CH₃ torsion in methyl azide: the A–E splitting

The CH₃ group of methyl azide (SMILES CN=[N+]=[N-]) turns about its C–N bond. In cm⁻¹, on 2π-periodic functions,

H = −6.58 d²/dφ² + V, V = 321(1 − cos 3φ)/2 − 2(1 − cos 6φ)/2.

V was fitted to MP2/def2-TZVPP energies along a relaxed scan, and F = 6.58 comes from the reduced moment of inertia; the rounded numbers define H.

H mixes the waves exp(imφ) only within a class of m modulo 3. Let E_A and E_E be the lowest levels for m ≡ 0 and m ≡ 1, and bound δ = E_E − E_A. All claims are about this model, not about experiment.

Bounds, including derived ones, are rounded outwards (lower ones down, upper ones up). Widths, ratios and the difference of two Ritz values come from the printed numbers.

With c = cos 3φ, V = 158.5 − 160.5c + 2c² ≥ 0. The positive function exp(bc) has local energy Hψ/ψ = V + 59.22(bc − b²(1 − c²)). At b = 1.02 that is 96.88751 − 100.0956c + 63.61249c², least at c = 0.787, so by Barta's inequality both levels are at least 57.51.

In plane waves the diagonal is 6.58m² + 159.5, and m is coupled to m ± 3 by −80.25 and to m ± 6 by 0.5. For E_E keep the 3 waves m = −2, 1, 4, whose diagonal entries are 185.82, 166.08, 264.78. The lowest eigenvector of this block is about (0.553, 0.768, 0.323), and gives E_E ≤ 74.7.

Since V ≥ 0 and E_E ≤ 74.7, on the omitted waves H − E_E is at least the diagonal matrix 6.58m² − 74.7, which is 89.8 at m = −5, 247.72 at m = 7, 346.42 at m = −8 and 583.3 at m = 10, and larger beyond. Eliminating them (a Schur complement) therefore takes at most Σₘ H_am H_mb/(6.58m² − 74.7) from the block, as a matrix in a and b. The corners lose 80.25²/89.8 + 0.5²/346.42 = 71.716 at m = −2 and 80.25²/247.72 + 0.5²/583.3 = 25.998 at m = 4; the off-diagonal entries beside them lose −0.447 and −0.162, and the diagonal loses 0.00379 at m = 1. With 43.4 subtracted from its diagonal, the lowered block has the positive pivots 70.70, 32.60, 1.4. So E_E ≥ 43.4.

Keeping more waves of least |m| in each class gives:

waves | E_A | E_E | δ | width/final δ | time
1 | ≤ 159.5 | ≤ 166.1 | no bound | – | 2 ms
3 | [56.2, 72.1] | [43.4, 74.7] | [−29, 19] | 580 | 8 ms
5 | [64.24, 64.56] | [64.20, 64.87] | [−0.36, 0.63] | 12 | 20 ms
7 | [64.3227, 64.3253] | [64.4047, 64.4121] | [0.079, 0.090] | 0.13 | 30 ms
9 | [64.3231321, 64.3231401] | [64.406069, 64.406101] | [0.082928, 0.082969] | 0.00049 | 40 ms
11 | [64.32313292, 64.32313294] | [64.40607344, 64.40607350] | [0.08294050, 0.08294058] | 9.6×10⁻⁷ | 60 ms

With 1 wave the omitted floor, 59.22 at |m| = 3, is not above the rounded upper bound 159.5, so E_A has no Schur bound. Barta's bound misses E_A by 6.8, or 82 times δ, and the Schur bound overtakes it with 5 waves. The two levels' brackets separate with 7 waves. The difference of two Ritz values is no bound: with 5 waves it is 0.31. For methyl azide the splitting is 2.4864 to 2.4865 GHz, 0.0126 of the free rotor's value 6.58 cm⁻¹.

Changing one thing at a time:

change | waves | E_A | δ | lower end/0.08294050
CD₃ (F = 3.86) | 13 | [50.011, 50.012] | [0.004379, 0.004380] | 0.0528
CT₃ (F = 2.91) | 15 | [43.681, 43.682] | [0.0006569, 0.0006570] | 0.00792
cos 6φ term dropped | 11 | [64.939, 64.940] | [0.0816719, 0.0816721] | 0.985
coefficient 321 lowered to 270 | 9 | [58.498, 58.499] | [0.1556, 0.1557] | 1.88
coefficient 321 raised to 370 | 11 | [69.470, 69.471] | [0.04689, 0.04690] | 0.565

Without the term in cos 6φ H is Mathieu's operator with q = 321/59.22 ≈ 5.42047. The deep-well formula 355.32·√(2/π)·q^(3/4)·exp(−4√q) gives 0.09091, which is 1.11 times the certified 0.0816719.

Gaps and ratios use the printed bounds unless stated. Intermediate decimals and uncertified values are each rounded from full precision. The final splitting is the row with 11 waves.